20 bosons with Coulomb and linear forces in 2D

In the 2D continuum (ħ = 1), 20 bosons have H = Σ pᵢ²/2 + Σ (−1/rᵢⱼ + rᵢⱼ/10), with 190 pairs. Bound the lowest energy E at zero total momentum.

Final and intermediate bounds are rounded outwards (lower ones down, upper ones up), with their coefficients rounded in the safe direction. Gaps come from the printed numbers.

1. Hall and Post's identity. At zero total momentum Σ pᵢ² = Σ (pᵢ − pⱼ)²/20, so H is 1/10 of a sum over pairs of h = −∇² − 10/r + r.

2. A Coulomb envelope. Positive powers of r are convex in 1/r, so they lie above their tangents, and −∇² − g/r ≥ −g²/(2ℓ + 1)² at angular momentum ℓ.
Touching at r = 0.05, h ≥ −∇² + 0.1 − 10.0025/r ≥ 0.1 − 10.0025²/1 ≥ −100.0.
So E ≥ 19(−100.0) = −1900.

3. Local energies. If φu > 0 and Q = r(h − ε)(φu)/φ ≥ 0, then h ≥ ε at that angular momentum, by Barta's inequality. The polynomial u is the series solution of Q = 0, cut off and rounded down.
ε = −114, φ = exp(−11r): Q = −ru″ − (1 − 22r)u′ + (1 − 7r + r²)u.
Then u = 1 + r gives Q ≥ 16r − 6r² + r³ ≥ 0, as 6² ≤ 4·16.
ε = −108, φ = exp(−11r): Q = −ru″ − (1 − 22r)u′ + (1 − 13r + r²)u.
Then u = 1 + r + 2.5r² gives Q ≥ 100r² − 31.5r³ + 2.5r⁴ ≥ 0, as 31.5² ≤ 4·100·2.5.
ε = −105, φ = exp(−11r): Q = −ru″ − (1 − 22r)u′ + (1 − 16r + r²)u.
Then u = 1 + r + 1.7r² + 6.8r³ gives Q ≥ 0.2r + 0.3r² + 429r³ − 108r⁴ + 6.8r⁵ ≥ 0, as 108² ≤ 4·429·6.8.
ε = −100.08, φ = exp(−11r): Q = −ru″ − (1 − 22r)u′ + (1 − 20.92r + r²)u.
Then u = 1 + r + 0.52r² + 0.38r³ + 0.97r⁴ + 3.1r⁵ + 9.0r⁶ gives Q ≥ 0.06r² + 0.0616r³ + 1.40r⁴ + 0.187r⁵ + 1130r⁶ − 186r⁷ + 9r⁸ ≥ 0, as 186² ≤ 4·1130·9.
The first polynomial gives E ≥ 19(−114) = −2166, and the last E ≥ 19(−100.08) ≥ −1902.

4. A trial state. With all 20 in exp(−r²/2), the relative motion has the oscillator energy 19, half of it kinetic, and Σ⟨1/rᵢⱼ⟩ = 190·√(π/2) ≥ 238.12 and Σ⟨rᵢⱼ⟩ = 190·√(π/2) ≤ 238.13.

5. The upper bound. Stretching that state by t gives ⟨H⟩ ≤ 19/(2t²) − 238.12/t + 23.813t. At t = 0.08, E ≤ −1490.

Result: −1900 ≤ E ≤ −1490. Relative to the trial state's kinetic energy, (19/2)/0.08² ≈ 1480, the gaps are 27.7% (Coulomb envelope), 45.7% (first polynomial) and 27.8% (last polynomial). The pair's numerical solution, which guided each ε, would give −1898 (uncertified).

Second case. 20 bosons have H = Σ pᵢ²/2 + Σ (−1/rᵢⱼ + rᵢⱼ/4), with 190 pairs.

1. Hall and Post's identity. At zero total momentum Σ pᵢ² = Σ (pᵢ − pⱼ)²/20, so H is 1/10 of a sum over pairs of h = −∇² − 10/r + 5r/2.

2. A Coulomb envelope.
Touching at r = 0.05, h ≥ −∇² + 0.25 − 10.00625/r ≥ 0.25 − 10.00625²/1 ≥ −99.9.
So E ≥ 19(−99.9) ≥ −1899.

3. Local energies.
ε = −110, φ = exp(−11r): Q = −ru″ − (1 − 22r)u′ + (1 − 11r + 2.5r²)u.
Then u = 1 + r gives Q ≥ 12r − 8.5r² + 2.5r³ ≥ 0, as 8.5² ≤ 4·12·2.5.
ε = −102.2, φ = exp(−11r): Q = −ru″ − (1 − 22r)u′ + (1 − 18.8r + 2.5r²)u.
Then u = 1 + r + r² gives Q ≥ 0.2r + 28.7r² − 16.3r³ + 2.5r⁴ ≥ 0, as 16.3² ≤ 4·28.7·2.5.
ε = −99.94, φ = exp(−11r): Q = −ru″ − (1 − 22r)u′ + (1 − 21.06r + 2.5r²)u.
Then u = 1 + r + 0.48r² + 0.33r³ gives Q ≥ 0.02r + 0.07r² + 14.5r³ − 5.75r⁴ + 0.825r⁵ ≥ 0, as 5.75² ≤ 4·14.5·0.825.
The first polynomial gives E ≥ 19(−110) = −2090, and the last E ≥ 19(−99.94) ≥ −1899.

4. A trial state. As in the last case.

5. The upper bound. Stretching that state by t gives ⟨H⟩ ≤ 19/(2t²) − 238.12/t + 59.533t. At t = 0.08, E ≤ −1487.

Result: −1899 ≤ E ≤ −1487. Relative to the trial state's kinetic energy, (19/2)/0.08² ≈ 1480, the gaps are 27.8% (Coulomb envelope), 40.7% (first polynomial) and 27.8% (last polynomial). The pair's numerical solution would give −1895 (uncertified).

Third case. 20 bosons have H = Σ pᵢ²/2 + Σ (−1/rᵢⱼ + rᵢⱼ), with 190 pairs.

1. Hall and Post's identity. At zero total momentum Σ pᵢ² = Σ (pᵢ − pⱼ)²/20, so H is 1/10 of a sum over pairs of h = −∇² − 10/r + 10r.

2. A Coulomb envelope.
Touching at r = 0.05, h ≥ −∇² + 1 − 10.025/r ≥ 1 − 10.025²/1 ≥ −99.6.
So E ≥ 19(−99.6) ≥ −1893.

3. Local energies.
ε = −100.9, φ = exp(−11r): Q = −ru″ − (1 − 22r)u′ + (1 − 20.1r + 10r²)u.
Then u = 1 + r gives Q ≥ 2.9r − 10.1r² + 10r³ ≥ 0, as 10.1² ≤ 4·2.9·10.
ε = −99.20, φ = exp(−11r): Q = −ru″ − (1 − 22r)u′ + (1 − 21.8r + 10r²)u.
Then u = 1 + r + 0.3r² gives Q ≥ 1.7r² + 3.46r³ + 3r⁴ ≥ 0.
The first polynomial gives E ≥ 19(−100.9) ≥ −1918, and the last E ≥ 19(−99.20) ≥ −1885.

4. A trial state. As in the last case.

5. The upper bound. Stretching that state by t gives ⟨H⟩ ≤ 19/(2t²) − 238.12/t + 238.13t. At t = 0.08, E ≤ −1473.

Result: −1885 ≤ E ≤ −1473. Relative to the trial state's kinetic energy, (19/2)/0.08² ≈ 1480, the gaps are 28.4% (Coulomb envelope), 30.1% (first polynomial) and 27.8% (last polynomial). The pair's numerical solution would give −1881 (uncertified).